Bounds from concavity in the spinless t–V model on a chain with four-rings, pentagons and five sites per cell at n = 4/5

Spinless fermions move on an infinite one-dimensional lattice with sites A, B, C, D and E in each cell. Each cell's bonds, with the far end's cell offset in brackets, are of three types:
  α: A–B, A–E, B–D, D–E
  β: B–C, C–E(1)
  γ: B–B(1), E–E(1)
Coordination numbers are 2 for A, C and D, and 5 for B and E.

  H = Σ_bonds [−t T_ij + V n_i n_j],

with T_ij = c†_i c_j + h.c. and n_i = c†_i c_i. Here t = 1 and V = 1. There are n = 4/5 fermions per site, or 4 per cell, and e is the ground-state energy per site. What do energy bounds at other values of V prove about w = ⟨∂H/∂V⟩ per site, in any ground state at V = 1?

Bounds on e and w are rounded outwards (lower ones down, upper ones up). Gaps come from the printed numbers.

Here w = 0.8⟨n_i n_j on α bonds⟩ + 0.4⟨n_i n_j on β bonds⟩ + 0.4⟨n_i n_j on γ bonds⟩, averaged over equivalent terms. The ground state at V = 1 is a trial state at any other V, so e(V) ≤ e(1) + (V − 1)w. A lower bound at a larger V therefore limits w from below, and one at a smaller V from above.

Lower bounds come from Anderson's argument. In a symmetry-averaged state equivalent terms have equal means, so one cell of H − μ Σ n_i has the same mean as any cluster operator h with the same total coefficient for each type of term. That mean is at least the lowest level of h over all particle numbers. The equivalent sites are A ~ D and B ~ E. The coefficients are optimized on the sites A0 B0 C0 D0 E0 E1, and then on B0 C0 E0 A1 B1 C1 D1 E1 A2 B2 D2 E2 E3, in 1 s a point. Sites are named by position, so B1 is site B of cell 1. Upper bounds are from matrix-product states of bond dimension up to 56. The gap between the two is given relative to the energy that the upper bound gains over uncorrelated sites, filled at random.

At V = 1, with sites numbered from 1 as listed, the coefficients on six sites, at μ = 7.06, round to
  h = −1.94(T_12 + T_24)/2 − 2.06(T_15 + T_45)/2 − 0.98 T_23 − 1.02 T_36 − 2 T_56 + 1.69(n_1 n_2 + n_2 n_4)/2 + 2.31(n_1 n_5 + n_4 n_5)/2 + 0.93 n_2 n_3 + 1.07 n_3 n_6 + 2 n_5 n_6 − 14.12(n_1 + n_4)/2 − 3.07 n_2 − 6.28 n_5 − 4.77 n_6 − 7.06 n_3.
With 0, 1, 2, … fermions the lowest levels are about 0.00, −8.94, −16.17, −22.85, −27.799, −27.789, −27.30. The proved minimum gives e ≥ [−27.7987 + 7.06 × 4]/5 ≥ 0.088. A separate certificate, not shown, has less rounded coefficients, and its own minimum over all particle numbers gives 0.089.

At V = 2, the coefficients on six sites, at μ = 11.84, round to
  h = −1.97(T_12 + T_24)/2 − 2.03(T_15 + T_45)/2 − 0.99 T_23 − 1.01 T_36 − 2 T_56 + 3.46(n_1 n_2 + n_2 n_4)/2 + 4.54(n_1 n_5 + n_4 n_5)/2 + 1.83 n_2 n_3 + 2.17 n_3 n_6 + 4 n_5 n_6 − 23.68(n_1 + n_4)/2 − 5.58 n_2 − 10.31 n_5 − 7.79 n_6 − 11.84 n_3.
The levels are about 0.00, −13.22, −25.16, −36.55, −43.707, −43.706, −43.20. The proved minimum gives e ≥ [−43.7069 + 11.84 × 4]/5 ≥ 0.730.

The table's other lower bounds, including all those on 13 sites, come from separate certificates that are not shown. Unless stated otherwise, what follows uses the better lower bound in each row.
V | lower bound, 6 sites | lower bound, 13 sites | upper bound | uncorrelated sites | gap
0 | −0.627 | −0.551 | – | – | –
0.25 | −0.435 | −0.343 | – | – | –
0.5 | −0.253 | −0.145 | −0.107 | 0.512 | 6.1%
0.75 | −0.079 | 0.044 | – | – | –
1 | 0.089 | 0.227 | 0.268 | 1.024 | 5.4%
1.5 | 0.414 | 0.578 | – | – | –
2 | 0.730 | 0.916 | 0.964 | 2.048 | 4.4%
3 | 1.350 | 1.571 | – | – | –
4 | 1.961 | 2.208 | – | – | –

The chords from V = 1 are:
  to 0: w ≤ (0.268 + 0.551) ≤ 0.819
  to 0.25: w ≤ (0.268 + 0.343)/0.75 ≤ 0.815
  to 0.5: w ≤ (0.268 + 0.145)/0.5 ≤ 0.826
  to 0.75: w ≤ (0.268 − 0.044)/0.25 ≤ 0.896
  to 1.5: w ≥ (0.578 − 0.268)/0.5 ≥ 0.620
  to 2: w ≥ (0.916 − 0.268) ≥ 0.648
  to 3: w ≥ (1.571 − 0.268)/2 ≥ 0.651
  to 4: w ≥ (2.208 − 0.268)/3 ≥ 0.646
So 0.651 ≤ w ≤ 0.815, from V = 3 and 0.25. The trial state has 0.726 (uncertified). With six sites the range is 0.564 to 0.895. The short chord to 1.5 is not the best, and over so small a step the gap 0.041 amounts to 0.082 in w.

At V = 0.5 the best chords go to 1.5 and 0: w ≥ (0.578 + 0.107) ≥ 0.685 and w ≤ (−0.107 + 0.551)/0.5 ≤ 0.888, against 0.779 in the trial state.
At V = 2 the best chords go to 4 and 0.75: w ≥ (2.208 − 0.964)/2 ≥ 0.622 and w ≤ (0.964 − 0.044)/1.25 ≤ 0.736, against 0.674 in the trial state.
These two ranges overlap, so they do not prove that w changes at all. Concavity also fills in the table: e(1.25) is at least the average of 0.227 and 0.578, so at least 0.402, and at most 0.268 + 0.25 × (0.815) ≤ 0.472.